Free energy of the spin-½ anisotropic XY antiferromagnet in a field on the square-kagome lattice with two types of bond at T = 6

The infinite square-kagome lattice has sites A to F in each cell (x,y). With a bare letter meaning cell 0, the bonds of type 1 are the translates of A–C, A–F(0,−1), B–C(1,0), B–F(0,−1), C–D, C–E(−1,0), D–F and E–F; those of type 2 are the translates of A–B, A–D, B–E and D–E. Each site has Pauli matrices X, Y, Z, and H is the sum of 2 XᵢXⱼ + YᵢYⱼ over bonds of type 1, (1/2) XᵢXⱼ + (1/4) YᵢYⱼ over bonds of type 2 and −3 Zᵢ over sites. Bound f = −T ln tr e^(−H/T) per site.

Bounds are rounded outwards (lower ones down, upper ones up). Gaps and their scale Δ come from the printed numbers, and Δ is rounded up.

Cover the lattice with copies of a tile of N sites. The product of their Gibbs states gives Nf ≤ −T ln tr e^(−H_tile/T) + ⟨cut bonds⟩ (Gibbs–Bogoliubov). For a lower bound, put bonds related by H's symmetries in one class, and divide each coupling in the tile by the share of its class that the tiles keep. H is then the mean of that tiling's symmetric images, and as f is concave in H, Nf is at least the scaled tile's free energy.

The tile 1 = A, 2 = C, 3 = D, 4 = E, 5 = F, 6 = B(0,1) has the trace e^(3.08) + e^(2.94) + e^(2.61) + e^(2.46) + e^(2.21) + … ≈ 171.69, and the cut bonds average zero, so f ≤ −5.1456. Scaling 1–2, 2–3, 3–5, 4–5, 5–6 by 8/5 and 1–3, 3–4 by 2 makes the trace e^(3.53) + e^(3.42) + e^(3.10) + e^(3.02) + e^(2.63) + … ≈ 250.83, so f ≥ −5.5248.

Now order the sites by y, then x, then letter. Give each a shield, a few earlier sites, and let h be its bonds to earlier sites plus its field. By strong subadditivity, f is at least the mean over sites of ⟨h⟩ − T[S(site and shield) − S(shield)]. Each term alone is at least −T ln λmax(R), where R is e^(−h/T) traced over the site.
A has the earlier neighbour F(0,−1), and R has eigenvalues 2.383, 2.422. Its shield then grows by B(−1,0), E(−1,0), F(1,−1).
B has the earlier neighbours A, F(0,−1), and R has eigenvalues 2.336, 2.363, 2.461, 2.489. Its shield then grows by F(1,−1), B(−1,0).
C has the earlier neighbours A, E(−1,0), B(−1,0), and R has eigenvalues 2.383 (×2), 2.422 (×2), 2.530, 2.623, 3.498, 3.514. Its shield then grows by B.
D has the earlier neighbours C, A, and R has eigenvalues 2.336, 2.363, 2.461, 2.489. Its shield then grows by B, F(1,−1).
E has the earlier neighbours D, B, and R has eigenvalues 2.255, 2.262, 2.285, 2.292. Its shield then grows by F(1,−1), F(−1,0).
F has the earlier neighbours E, D, and R has eigenvalues 2.255, 2.372, 2.744, 2.861. Its shield then grows by F(−1,0), B.
So −ln(2.422 × 2.489 × 3.514 × 2.489 × 2.292 × 2.861) gives f ≥ −5.85. The Markov entropy decomposition instead minimizes that mean over density matrices that agree wherever their images under H's symmetries overlap, with shields grown to k sites. Its gap to the best tiling's f ≤ −5.1456 is given relative to Δ = 1.15, the most that the best lower bound lets f lie below −T ln 2.
k | unknown averages | f ≥ | gap/Δ | time
1 | 65 | −5.3512 | 18% | 0.2 s
2 | 75 | −5.3473 | 18% | 0.2 s
3 | 237 | −5.3078 | 14% | 0.5 s
4 | 1168 | −5.3077 | 14% | 4 s

These are some uncertified averages in the density matrices that attain those bounds, with a dash where none of them holds the sites.
average | k = 1 | k = 2 | k = 4
⟨XX⟩ on A, C | −0.285 | −0.284 | −0.253
⟨YY⟩ on A, C | −0.122 | −0.118 | −0.117
⟨XX⟩ on A, B | 0.045 | 0.041 | 0.014
⟨YY⟩ on A, B | −0.004 | −0.006 | −0.009
⟨Z⟩ on A | 0.416 | 0.417 | 0.421
⟨Z⟩ on C | 0.377 | 0.377 | 0.383
⟨XX⟩ on A, B(−1,0) | 0.393 | 0.145 | 0.073
⟨XX⟩ on F(0,−1), B(−1,0) | – | −0.431 | −0.024
⟨XX⟩ on A, E(−1,0) | 0.393 | 0.624 | 0.072

For comparison, the high-temperature series −T ln 2 − (127/16)T⁻¹ + (3/2)T⁻² + (31709/768)T⁻³ is no bound. It is set beside the bounds on f here.
T | k = 3 ≥ | tiles ≤ | series
24 | −16.962 | −16.908 | −16.961
12 | −8.949 | −8.851 | −8.945
6 | −5.308 | −5.145 | −5.249
3 | −3.914 | −3.689 | −3.029
3/2 | −3.515 | −3.239 | 6.569